# Finding the square that refutes an approximate density matrix: one Be–Be σ bond and four empty orbitals of Be₄ as a flat ring with equal angles and spacing 1.95 Å

Be₄, as a flat ring with equal angles and spacing 1.95 Å. It lies in the xy plane. We keep 2 electrons in 6 delocalized RHF/6-31G orbitals, named by their main parts, and freeze the other 14. Filled in the mean field: 1 = σ(Be2–Be3). Empty: 2 = pz(Be2) + pz(Be3), 3 = py(Be2) − px(Be3), 4 = py(Be2) + px(Be3) − σ*(Be2–Be3), 5 = pz(Be2) − pz(Be3), 6 = σ*(Be2–Be3). Only the repulsion integrals that round to at least 10 millihartree in size are kept, and the mean field of the others is included in h.

H = Σ h_pq E_pq + ½ Σ (pq|rs) (E_pq E_rs − δ_qr E_ps), where E_pq = a†_p↑ a_q↑ + a†_p↓ a_q↓. It is defined by these rounded integrals, in units of 5 millihartree, with h_pq = h_qp and (pq|rs) = (qp|rs) = (rs|pq). Any others are zero.
h11 = −154, h22 = −102, h33 = −93, h44 = −87, h55 = −70, h66 = −27, h13 = −7, h46 = 9
(11|11) = 86, (11|22) = 65, (11|33) = 63, (11|44) = 63, (11|55) = 62, (11|66) = 76, (22|22) = 61, (22|33) = 55, (22|44) = 54, (22|55) = 60, (22|66) = 63, (33|33) = 60, (33|44) = 60, (33|55) = 56, (33|66) = 63, (44|44) = 65, (44|55) = 56, (44|66) = 62, (55|55) = 62, (55|66) = 63, (66|66) = 77
(12|12) = 9, (13|13) = 8, (14|14) = 7, (15|15) = 3, (16|16) = 12, (23|23) = 2, (24|24) = 3, (25|25) = 17, (26|26) = 4, (34|34) = 18, (35|35) = 3, (36|36) = 7, (45|45) = 4, (46|46) = 5, (56|56) = 5
(11|13) = 7, (11|46) = −8, (22|13) = 5, (22|46) = −3, (33|13) = 3, (44|13) = −2, (44|46) = −4, (55|13) = 3, (55|46) = −2, (66|13) = 8, (66|46) = −3
(12|45) = −4, (12|56) = 6, (13|46) = 2, (14|16) = −6, (14|25) = −7, (14|34) = −10, (14|36) = −2, (15|24) = −2, (15|26) = 3, (16|25) = 11, (16|34) = 9, (16|36) = 5, (23|45) = 2, (24|35) = 2, (25|34) = 13, (25|36) = 7, (34|36) = 7, (45|56) = −2

Proved bounds are rounded outwards. Means, estimates and other approximate numbers below are rounded one at a time, so a list of them can miss its exact total in the last digit, and one that shows as zero may just be small.

Several common approximations to the lowest energy E of 2 electrons aren't the energy of any state, so they can fall below E. When one does, its one- and two-electron density matrices must give a negative mean to some operator that is really nonnegative. The aim is to find a simple one, a square |A|² = A†A, since the same squares are what a rigorous lower bound would need.

## A trial state

H is small enough to diagonalize numerically, so we use the ground state and its energy to choose a short trial state, allowing up to six configurations and 20 determinants in all. For an upper bound, mix these configurations, where |000↑0↓⟩ means a†_4↑ a†_6↓ acting on the vacuum, and so on:
φ1 = |200000⟩
φ2 = |020000⟩
φ3 = |002000⟩
φ4 = |000002⟩
φ5 = |000↑0↓⟩ − |000↓0↑⟩
φ6 = |000200⟩
The determinant |200000⟩ has the energy −2·154 + 86 = −222. By the Slater–Condon rules, the lower triangle of ⟨φi|H + 222|φj⟩ is
φ1: 0
φ2: 9, 79
φ3: 8, 2, 96
φ4: 12, 4, 7, 245
φ5: −12, 0, 14, 12, 350
φ6: 7, 3, 18, 5, 10, 113
Take ψ = 50 φ1 − 5 φ2 − 4 φ3 − 2 φ4 + 2 φ5 − 2 φ6. Then ⟨ψ|H + 222|ψ⟩ = −7297 and ⟨ψ|ψ⟩ = 2557, so E ≤ −222 − 7297/2557 ≤ −224.85.

## Three approximations

For each excited configuration φk, let v be its matrix element with φ1, d its diagonal element in the matrix above, and s = ⟨φk|φk⟩. Second-order (Epstein–Nesbet) perturbation theory gives it the amplitude −v/d and lowers the energy by v²/d. Treating the excitations as independent solves each 2 × 2 problem with φ1 exactly, which lowers the energy by √((d/2s)² + v²/s) − d/2s. The coupled electron pair approximation CEPA(0) keeps the couplings between the excitations, and solves Σ_l K_kl t_l = −v_k, with K the excited configurations' block of the matrix above. Each excitation then lowers the energy by −v t. We confine all three methods to these configurations, which we picked from the single and double excitations of φ1 in the ground state.

| configuration | v | d | s | second order | independent | CEPA(0) t | −v t |
| --- | --- | --- | --- | --- | --- | --- | --- |
| φ2 | 9 | 79 | 1 | 1.0253 | 1.0123 | −0.10786 | 0.9707 |
| φ3 | 8 | 96 | 1 | 0.6667 | 0.6621 | −0.074455 | 0.5956 |
| φ4 | 12 | 245 | 1 | 0.5878 | 0.5864 | −0.04607 | 0.5528 |
| φ5 | −12 | 350 | 2 | 0.4114 | 0.4105 | 0.040236 | 0.4828 |
| φ6 | 7 | 113 | 1 | 0.4336 | 0.4320 | −0.048746 | 0.3412 |

The energies are about −225.12 from second-order perturbation theory, −225.10 from independent excitations and −224.94 from CEPA(0). Diagonalizing gives E ≈ −224.90 (computed, not proved), so all three are too low. Consider second-order perturbation theory.

## Its density matrices

For u = φ1 + t φk, and E₁ the energy of φ1, ⟨u|H − E₁|u⟩ is 2tv + t²d, which is −v²/d at t = −v/d. So the method's energy is Σ w ⟨u|H|u⟩ for these unnormalized vectors u and weights w, with the amplitudes rounded:
u1 = φ1 − 0.114 φ2, with w = 1
u2 = φ1 − 0.083 φ3, with w = 1
u3 = φ1 − 0.049 φ4, with w = 1
u4 = φ1 + 0.034 φ5, with w = 1
u5 = φ1 − 0.062 φ6, with w = 1
u6 = φ1, with w = −4.028442
The last weight makes Σ w ⟨u|u⟩ = 1. With these rounded amplitudes, taking the means of all one- and two-electron operators by the same rule gives the energy −225.12 and the occupations (1.943, 0.026, 0.014, 0.010, 0.000, 0.007), after rounding. Only φ1 has a negative weight. So a square can be negative only if it is smaller on the other vectors, taken together, than on φ1, for their lengths.

## The search

Let P_pp = a_p↓ a_p↑ and P_pq = a_q↓ a_p↑ + a_p↓ a_q↑ remove singlet pairs, let R_pq = (√2 a_q↑ a_p↑, a_q↓ a_p↑ + a_q↑ a_p↓, √2 a_q↓ a_p↓) remove a triplet pair, and let S_pq = ½ a_p† σ a_q, with σ the Pauli matrices. Write P12 for P_pq with p = 1 and q = 2, and so on, and sum a vector's square over its components. Squares of the P and R make up the D condition, those of their adjoints the Q condition, and those of the E and S the G condition. In each of the six types P, R, P†, R†, E and S, start from an operator A that annihilates φ1, and an operator B that takes φ1, or another configuration, to the same place as A takes an excited configuration. The mean of |A + cB|² is least at c = −⟨A†B⟩/⟨B†B⟩, where it is ⟨A†A⟩ − ⟨A†B⟩²/⟨B†B⟩. To find such pairs, compute these means for every A that annihilates φ1 and every B of its type that doesn't, apart from the E_pp and S_pp.

Of the 22 pairs with |⟨A†B⟩| > 0.02 and ⟨B†B⟩ > 0.1, the table has the eight with the largest ⟨A†B⟩²/⟨B†B⟩, taking at most two of each type.

| A | B | ⟨A†A⟩ | ⟨A†B⟩ | ⟨B†B⟩ | least mean |
| --- | --- | --- | --- | --- | --- |
| P22 | P11 | 0.0130 | −0.1140 | 0.9716 | −0.0004 |
| P33 | P11 | 0.0069 | −0.0830 | 0.9716 | −0.0002 |
| P11† | P22† | 0.02844 | −0.11400 | 0.98700 | 0.0153 |
| P11† | P33† | 0.0284 | −0.0830 | 0.9931 | 0.0215 |
| E12 | E21 | 0.0260 | −0.2280 | 1.9431 | −0.0008 |
| E13 | E31 | 0.0138 | −0.1660 | 1.9431 | −0.0004 |
| S12 | S21 | 0.0195 | 0.1710 | 1.4573 | −0.0006 |
| S13 | S31 | 0.0103 | 0.1245 | 1.4573 | −0.0003 |

An operator can take part in several excitations, and then it needs a partner for each. So in each type, take up to ten operators from the leading pairs, and try every set of two to four of them that has an A and a B and is connected by means above 0.02 in size. The best set is the one whose matrix of means ⟨X†Y⟩ has the lowest eigenvalue, after a penalty for each extra operator. Of the 72 sets tried, here is the best in each type, unless it has only two operators, with the lower triangle of its matrix of means.

For removing a singlet pair:
P22: 0.0130
P33: 0.0000, 0.0069
P46: 0.0000, 0.0000, 0.0046
P11: −0.1140, −0.0830, 0.0680, 0.9716
Before rounding, its lowest eigenvalue is about −0.0157.

For adding a singlet pair:
P11†: 0.0284
P22†: −0.1140, 0.9870
P33†: −0.0830, 0.0000, 0.9931
P44†: −0.0620, 0.0000, 0.0000, 0.9938
Before rounding, its lowest eigenvalue is about 0.0044.

For moving an electron:
E14: 0.0100
E16: 0.0000, 0.0071
E41: −0.1240, 0.0680, 1.9431
E61: 0.0680, −0.0980, 0.0000, 1.9431
Before rounding, its lowest eigenvalue is about −0.0080.

For moving an electron with a spin matrix:
S14: 0.0075
S16: 0.0000, 0.0053
S41: 0.0930, −0.0510, 1.4573
S61: −0.0510, 0.0735, 0.0000, 1.4573
Before rounding, its lowest eigenvalue is about −0.0060.

## A negative square

Among the best sets of each type, the most negative eigenvalue is about −0.0157, and comes from removing a singlet pair. Rounding its eigenvector gives the square
|P22 + 0.93 P33 − 0.84 P46 + 0.25 P11|²
Its matrix elements ⟨u|·|u⟩ in u1, u2, u3, u4, u5 and u6 are about 0.01850, 0.02986, 0.06250, 0.03720, 0.06250 and 0.06250. With their weights these add up to about −0.04122, and exact arithmetic confirms that the sum is negative. In ψ, which is a real state, the same square has the mean 0.00007.

## Result

So it is proved that no state, pure or mixed, has these density matrices: they break the D condition. The lowest eigenvalues of the whole D, Q and G matrices, in these operators, are about −0.0231, −0.0003 and −0.0080. Imposing all three conditions and minimizing gives a lower bound of about −224.90 (computed, not proved), which rules out the approximate energy too, by 0.22.

# The same method for one Be–Be σ bond and four empty orbitals of Be₄ as a flat ring with equal angles and spacing 2.40 Å

Be₄, as a flat ring with equal angles and spacing 2.40 Å. It lies in the xy plane. We keep 2 electrons in 6 delocalized RHF/6-31G orbitals, named by their main parts, and freeze the other 14. Filled in the mean field: 1 = σ(Be2–Be3). Empty: 2 = pz(Be2) + pz(Be3), 3 = py(Be2) − px(Be3), 4 = py(Be2) + px(Be3) − σ*(Be2–Be3), 5 = pz(Be2) − pz(Be3), 6 = py(Be2) + px(Be3) + σ*(Be2–Be3). Only the repulsion integrals that round to at least 10 millihartree in size are kept, and the mean field of the others is included in h.

H = Σ h_pq E_pq + ½ Σ (pq|rs) (E_pq E_rs − δ_qr E_ps), where E_pq = a†_p↑ a_q↑ + a†_p↓ a_q↓. It is defined by these rounded integrals, in units of 5 millihartree, with h_pq = h_qp and (pq|rs) = (qp|rs) = (rs|pq). Any others are zero.
h11 = −137, h22 = −91, h33 = −87, h44 = −86, h55 = −71, h66 = −50, h13 = −6, h46 = 8
(11|11) = 76, (11|22) = 59, (11|33) = 58, (11|44) = 60, (11|55) = 57, (11|66) = 70, (22|22) = 56, (22|33) = 52, (22|44) = 52, (22|55) = 56, (22|66) = 59, (33|33) = 58, (33|44) = 57, (33|55) = 53, (33|66) = 60, (44|44) = 63, (44|55) = 53, (44|66) = 58, (55|55) = 58, (55|66) = 59, (66|66) = 73
(12|12) = 8, (13|13) = 8, (14|14) = 9, (15|15) = 4, (16|16) = 11, (23|23) = 2, (24|24) = 3, (25|25) = 19, (26|26) = 3, (34|34) = 17, (35|35) = 2, (36|36) = 9, (45|45) = 4, (46|46) = 4, (56|56) = 4
(11|13) = 6, (11|46) = −8, (22|13) = 4, (22|46) = −3, (33|13) = 3, (44|13) = −3, (44|46) = −4, (55|13) = 3, (55|46) = −2, (66|13) = 8, (66|46) = −3
(12|45) = −4, (12|56) = 5, (14|16) = −7, (14|25) = −9, (14|34) = −11, (14|36) = −3, (15|24) = −3, (15|26) = 3, (16|25) = 10, (16|34) = 7, (16|36) = 6, (23|45) = 2, (24|35) = 2, (25|34) = 13, (25|36) = 9, (34|36) = 8, (45|56) = −2

Several common approximations to the lowest energy E of 2 electrons aren't the energy of any state, so they can fall below E.

## A trial state

H is small enough to diagonalize numerically, so we use the ground state and its energy to choose a short trial state, allowing up to six configurations and 20 determinants in all. For an upper bound, mix these configurations, where |000↑0↓⟩ means a†_4↑ a†_6↓ acting on the vacuum, and so on:
φ1 = |200000⟩
φ2 = |000200⟩
φ3 = |000↑0↓⟩ − |000↓0↑⟩
φ4 = |020000⟩
φ5 = |000002⟩
φ6 = |002000⟩
The determinant |200000⟩ has the energy −2·137 + 76 = −198. By the Slater–Condon rules, the lower triangle of ⟨φi|H + 198|φj⟩ is
φ1: 0
φ2: 9, 89
φ3: −14, 8, 248
φ4: 8, 3, 0, 72
φ5: 11, 4, 10, 3, 171
φ6: 8, 17, 16, 2, 9, 82
Take ψ = 50 φ1 − 4 φ2 + 3 φ3 − 5 φ4 − 3 φ5 − 4 φ6. Then ⟨ψ|H + 198|ψ⟩ = −9603 and ⟨ψ|ψ⟩ = 2584, so E ≤ −198 − 9603/2584 ≤ −201.71.

## Three approximations

| configuration | v | d | s | second order | independent | CEPA(0) t | −v t |
| --- | --- | --- | --- | --- | --- | --- | --- |
| φ2 | 9 | 89 | 1 | 0.910 | 0.901 | −0.085 | 0.765 |
| φ3 | −14 | 248 | 2 | 0.790 | 0.785 | 0.067 | 0.938 |
| φ4 | 8 | 72 | 1 | 0.889 | 0.878 | −0.1027 | 0.822 |
| φ5 | 11 | 171 | 1 | 0.708 | 0.705 | −0.060 | 0.660 |
| φ6 | 8 | 82 | 1 | 0.780 | 0.773 | −0.0839 | 0.671 |

The energies are about −202.08 from second-order perturbation theory, −202.04 from independent excitations and −201.86 from CEPA(0). Diagonalizing gives E ≈ −201.79 (computed, not proved), so all three are too low. Consider independent excitations.

## Its density matrices

For u = φ1 + t φk, and E₁ the energy of φ1, ⟨u|H − E₁|u⟩ is 2tv + t²d. Dividing by ⟨u|u⟩ and minimizing solves the 2 × 2 problem. So the method's energy is Σ w ⟨u|H|u⟩ for these unnormalized vectors u and weights w, with the amplitudes rounded:
u1 = φ1 − 0.1 φ2, with w = 1/1.01
u2 = φ1 + 0.056 φ3, with w = 1/1.006272
u3 = φ1 − 0.11 φ4, with w = 1/1.0121
u4 = φ1 − 0.064 φ5, with w = 1/1.004096
u5 = φ1 − 0.097 φ6, with w = 1/1.009409
u6 = φ1, with w = −4
With these rounded amplitudes, taking the means of all one- and two-electron operators by the same rule gives the energy −202.04 and the occupations (1.917, 0.024, 0.019, 0.026, 0.000, 0.014), after rounding. Only φ1 has a negative weight. So a square can be negative only if it is smaller on the other vectors, taken together, than on φ1, for their lengths.

## The search

Of the 22 pairs with |⟨A†B⟩| > 0.02 and ⟨B†B⟩ > 0.1, the table has the eight with the largest ⟨A†B⟩²/⟨B†B⟩, taking at most two of each type.

| A | B | ⟨A†A⟩ | ⟨A†B⟩ | ⟨B†B⟩ | least mean |
| --- | --- | --- | --- | --- | --- |
| P22 | P11 | 0.01196 | −0.10868 | 0.95851 | −0.0004 |
| P46 | P11 | 0.01247 | 0.11130 | 0.95851 | −0.0005 |
| P11† | P22† | 0.0415 | −0.1087 | 0.9880 | 0.0295 |
| P11† | P44† | 0.0415 | −0.0990 | 0.9839 | 0.0315 |
| E12 | E21 | 0.02391 | −0.21737 | 1.91702 | −0.0007 |
| E14 | E41 | 0.02603 | −0.19802 | 1.91702 | 0.0056 |
| S12 | S21 | 0.0179 | 0.1630 | 1.4378 | −0.0006 |
| S14 | S41 | 0.0195 | 0.1485 | 1.4378 | 0.0042 |

Of the 72 sets tried, here is the best in each type, unless it has only two operators, with the lower triangle of its matrix of means.

For removing a singlet pair:
P22: 0.0120
P44: 0.0000, 0.0099
P46: 0.0000, 0.0000, 0.0125
P11: −0.1087, −0.0990, 0.1113, 0.9585
Before rounding, its lowest eigenvalue is about −0.0231.

For adding a singlet pair:
P11†: 0.0415
P22†: −0.1087, 0.9880
P33†: −0.0961, 0.0000, 0.9907
P44†: −0.0990, 0.0000, 0.0000, 0.9839
Before rounding, its lowest eigenvalue is about 0.0099.

For moving an electron:
E14: 0.0260
E16: 0.0000, 0.0144
E41: −0.1980, 0.1113, 1.9170
E61: 0.1113, −0.1275, 0.0000, 1.9170
Before rounding, its lowest eigenvalue is about −0.0192.

For moving an electron with a spin matrix:
S14: 0.0195
S16: 0.0000, 0.0108
S41: 0.1485, −0.0835, 1.4378
S61: −0.0835, 0.0956, 0.0000, 1.4378
Before rounding, its lowest eigenvalue is about −0.0144.

## A negative square

Among the best sets of each type, the most negative eigenvalue is about −0.0231, and comes from removing a singlet pair. Rounding its eigenvector gives the square
|−0.99 P22 − 0.96 P44 + P46 − 0.32 P11|²
Its matrix elements ⟨u|·|u⟩ in u1, u2, u3, u4, u5 and u6 are about 0.05018, 0.04326, 0.04456, 0.10240, 0.10240 and 0.10240. With their weights these add up to about −0.06947, and exact arithmetic confirms that the sum is negative. In ψ, which is a real state, the same square has the mean 0.00057.

## Result

So it is proved that no state, pure or mixed, has these density matrices: they break the D condition. The lowest eigenvalues of the whole D, Q and G matrices, in these operators, are about −0.0372, −0.0001 and −0.0192. Imposing all three conditions and minimizing gives a lower bound of about −201.79 (computed, not proved), which rules out the approximate energy too, by 0.25.

# The same method for one Be–Be σ bond and four empty orbitals of Be₄ as a flat ring with equal angles and spacing 3.10 Å

Be₄, as a flat ring with equal angles and spacing 3.10 Å. It lies in the xy plane. We keep 2 electrons in 6 delocalized RHF/6-31G orbitals, named by their main parts, and freeze the other 14. Filled in the mean field: 1 = σ(Be2–Be3). Empty: 2 = py(Be2) + px(Be3) − σ*(Be2–Be3), 3 = pz(Be2) + pz(Be3), 4 = py(Be2) − px(Be3), 5 = pz(Be2) − pz(Be3), 6 = py(Be2) + px(Be3) + σ*(Be2–Be3). Only the repulsion integrals that round to at least 20 millihartree in size are kept, and the mean field of the others is included in h.

H = Σ h_pq E_pq + ½ Σ (pq|rs) (E_pq E_rs − δ_qr E_ps), where E_pq = a†_p↑ a_q↑ + a†_p↓ a_q↓. It is defined by these rounded integrals, in units of 5 millihartree, with h_pq = h_qp and (pq|rs) = (qp|rs) = (rs|pq). Any others are zero.
h11 = −117, h22 = −83, h33 = −79, h44 = −77, h55 = −69, h66 = −62, h14 = −4, h26 = 5
(11|11) = 62, (11|22) = 55, (11|33) = 52, (11|44) = 52, (11|55) = 51, (11|66) = 58, (22|22) = 59, (22|33) = 49, (22|44) = 50, (22|55) = 50, (22|66) = 52, (33|33) = 52, (33|44) = 49, (33|55) = 52, (33|66) = 53, (44|44) = 57, (44|55) = 49, (44|66) = 55, (55|55) = 54, (55|66) = 53, (66|66) = 63
(12|12) = 12, (13|13) = 7, (14|14) = 7, (15|15) = 4, (16|16) = 9, (24|24) = 11, (25|25) = 4, (26|26) = 5, (35|35) = 21, (46|46) = 12
(11|14) = 4, (11|26) = −5, (22|12) = −5, (22|35) = 4, (22|46) = 4, (44|12) = 5, (44|24) = −5, (44|35) = −6, (44|46) = −5, (66|14) = 6
(12|16) = −6, (12|24) = −10, (12|35) = −12, (12|46) = −7, (13|25) = −4, (16|35) = 8, (16|46) = 6, (24|35) = 11, (24|46) = 8, (26|35) = 4, (35|46) = 13

Several common approximations to the lowest energy E of 2 electrons aren't the energy of any state, so they can fall below E.

## A trial state

H is small enough to diagonalize numerically, so we use the ground state and its energy to choose a short trial state, allowing up to six configurations and 20 determinants in all. For an upper bound, mix these configurations, where |0↑000↓⟩ means a†_2↑ a†_6↓ acting on the vacuum, and so on:
φ1 = |200000⟩
φ2 = |020000⟩
φ3 = |0↑000↓⟩ − |0↓000↑⟩
φ4 = |002000⟩
φ5 = |000002⟩
φ6 = |000200⟩
The determinant |200000⟩ has the energy −2·117 + 62 = −172. By the Slater–Condon rules, the lower triangle of ⟨φi|H + 172|φj⟩ is
φ1: 0
φ2: 12, 65
φ3: −12, 10, 168
φ4: 7, 0, 0, 66
φ5: 9, 5, 10, 0, 111
φ6: 7, 11, 16, 0, 12, 75
Take ψ = 100 φ1 − 17 φ2 + 9 φ3 − 10 φ4 − 7 φ5 − 7 φ6. Then ⟨ψ|H + 172|ψ⟩ = −52045 and ⟨ψ|ψ⟩ = 10649, so E ≤ −172 − 52045/10649 ≤ −176.88.

## Three approximations

| configuration | v | d | s | second order | independent | CEPA(0) t | −v t |
| --- | --- | --- | --- | --- | --- | --- | --- |
| φ2 | 12 | 65 | 1 | 2.215 | 2.145 | −0.1807 | 2.168 |
| φ3 | −12 | 168 | 2 | 0.857 | 0.849 | 0.0937 | 1.124 |
| φ4 | 7 | 66 | 1 | 0.742 | 0.734 | −0.106 | 0.742 |
| φ5 | 9 | 111 | 1 | 0.730 | 0.725 | −0.07326 | 0.659 |
| φ6 | 7 | 75 | 1 | 0.653 | 0.648 | −0.0751 | 0.526 |

The energies are about −177.20 from second-order perturbation theory, −177.10 from independent excitations and −177.22 from CEPA(0). Diagonalizing gives E ≈ −177.00 (computed, not proved), so all three are too low. Consider independent excitations.

## Its density matrices

For u = φ1 + t φk, and E₁ the energy of φ1, ⟨u|H − E₁|u⟩ is 2tv + t²d. Dividing by ⟨u|u⟩ and minimizing solves the 2 × 2 problem. So the method's energy is Σ w ⟨u|H|u⟩ for these unnormalized vectors u and weights w, with the amplitudes rounded:
u1 = φ1 − 0.179 φ2, with w = 1/1.032041
u2 = φ1 + 0.071 φ3, with w = 1/1.010082
u3 = φ1 − 0.105 φ4, with w = 1/1.011025
u4 = φ1 − 0.081 φ5, with w = 1/1.006561
u5 = φ1 − 0.093 φ6, with w = 1/1.008649
u6 = φ1, with w = −4
With these rounded amplitudes, taking the means of all one- and two-electron operators by the same rule gives the energy −177.10 and the occupations (1.866, 0.072, 0.022, 0.017, 0.000, 0.023), after rounding. Only φ1 has a negative weight. So a square can be negative only if it is smaller on the other vectors, taken together, than on φ1, for their lengths.

## The search

Of the 22 pairs with |⟨A†B⟩| > 0.02 and ⟨B†B⟩ > 0.1, the table has the eight with the largest ⟨A†B⟩²/⟨B†B⟩, taking at most two of each type.

| A | B | ⟨A†A⟩ | ⟨A†B⟩ | ⟨B†B⟩ | least mean |
| --- | --- | --- | --- | --- | --- |
| P22 | P11 | 0.0310 | −0.1734 | 0.9330 | −0.0012 |
| P26 | P11 | 0.0200 | 0.1406 | 0.9330 | −0.0012 |
| P11† | P22† | 0.06703 | −0.17344 | 0.95897 | 0.0357 |
| P11† | P33† | 0.0670 | −0.1039 | 0.9891 | 0.0561 |
| E12 | E21 | 0.0721 | −0.3469 | 1.8659 | 0.0076 |
| E13 | E31 | 0.0218 | −0.2077 | 1.8659 | −0.0013 |
| S12 | S21 | 0.0541 | 0.2602 | 1.3995 | 0.0057 |
| S13 | S31 | 0.01636 | 0.15578 | 1.39946 | −0.0010 |

Of the 72 sets tried, here is the best in each type, unless it has only two operators, with the lower triangle of its matrix of means.

For removing a singlet pair:
P22: 0.0310
P33: 0.0000, 0.0109
P26: 0.0000, 0.0000, 0.0200
P11: −0.1734, −0.1039, 0.1406, 0.9330
Before rounding, its lowest eigenvalue is about −0.0395.

For adding a singlet pair:
P11†: 0.0670
P22†: −0.1734, 0.9590
P33†: −0.1039, 0.0000, 0.9891
P26†: 0.1406, 0.0000, 0.0000, 1.9249
Before rounding, its lowest eigenvalue is about 0.0138.

For moving an electron:
E12: 0.0721
E16: 0.0000, 0.0230
E21: −0.3469, 0.1406, 1.8659
E61: 0.1406, −0.1609, 0.0000, 1.8659
Before rounding, its lowest eigenvalue is about −0.0387.

For moving an electron with a spin matrix:
S12: 0.0541
S16: 0.0000, 0.0173
S21: 0.2602, −0.1054, 1.3995
S61: −0.1054, 0.1207, 0.0000, 1.3995
Before rounding, its lowest eigenvalue is about −0.0290.

## A negative square

Among the best sets of each type, the most negative eigenvalue is about −0.0395, and comes from removing a singlet pair. Rounding its eigenvector gives the square
|P22 + 0.84 P33 − 0.96 P26 + 0.41 P11|²
Its matrix elements ⟨u|·|u⟩ in u1, u2, u3, u4, u5 and u6 are about 0.05336, 0.07490, 0.10356, 0.16810, 0.16810 and 0.16810. With their weights these add up to about −0.11045, and exact arithmetic confirms that the sum is negative. In ψ, which is a real state, the same square has the mean 0.00027.

## Result

So it is proved that no state, pure or mixed, has these density matrices: they break the D condition. The lowest eigenvalues of the whole D, Q and G matrices, in these operators, are about −0.0569, −0.0006 and −0.0387. Imposing all three conditions and minimizing gives a lower bound of about −177.00 (computed, not proved), which rules out the approximate energy too, by 0.10.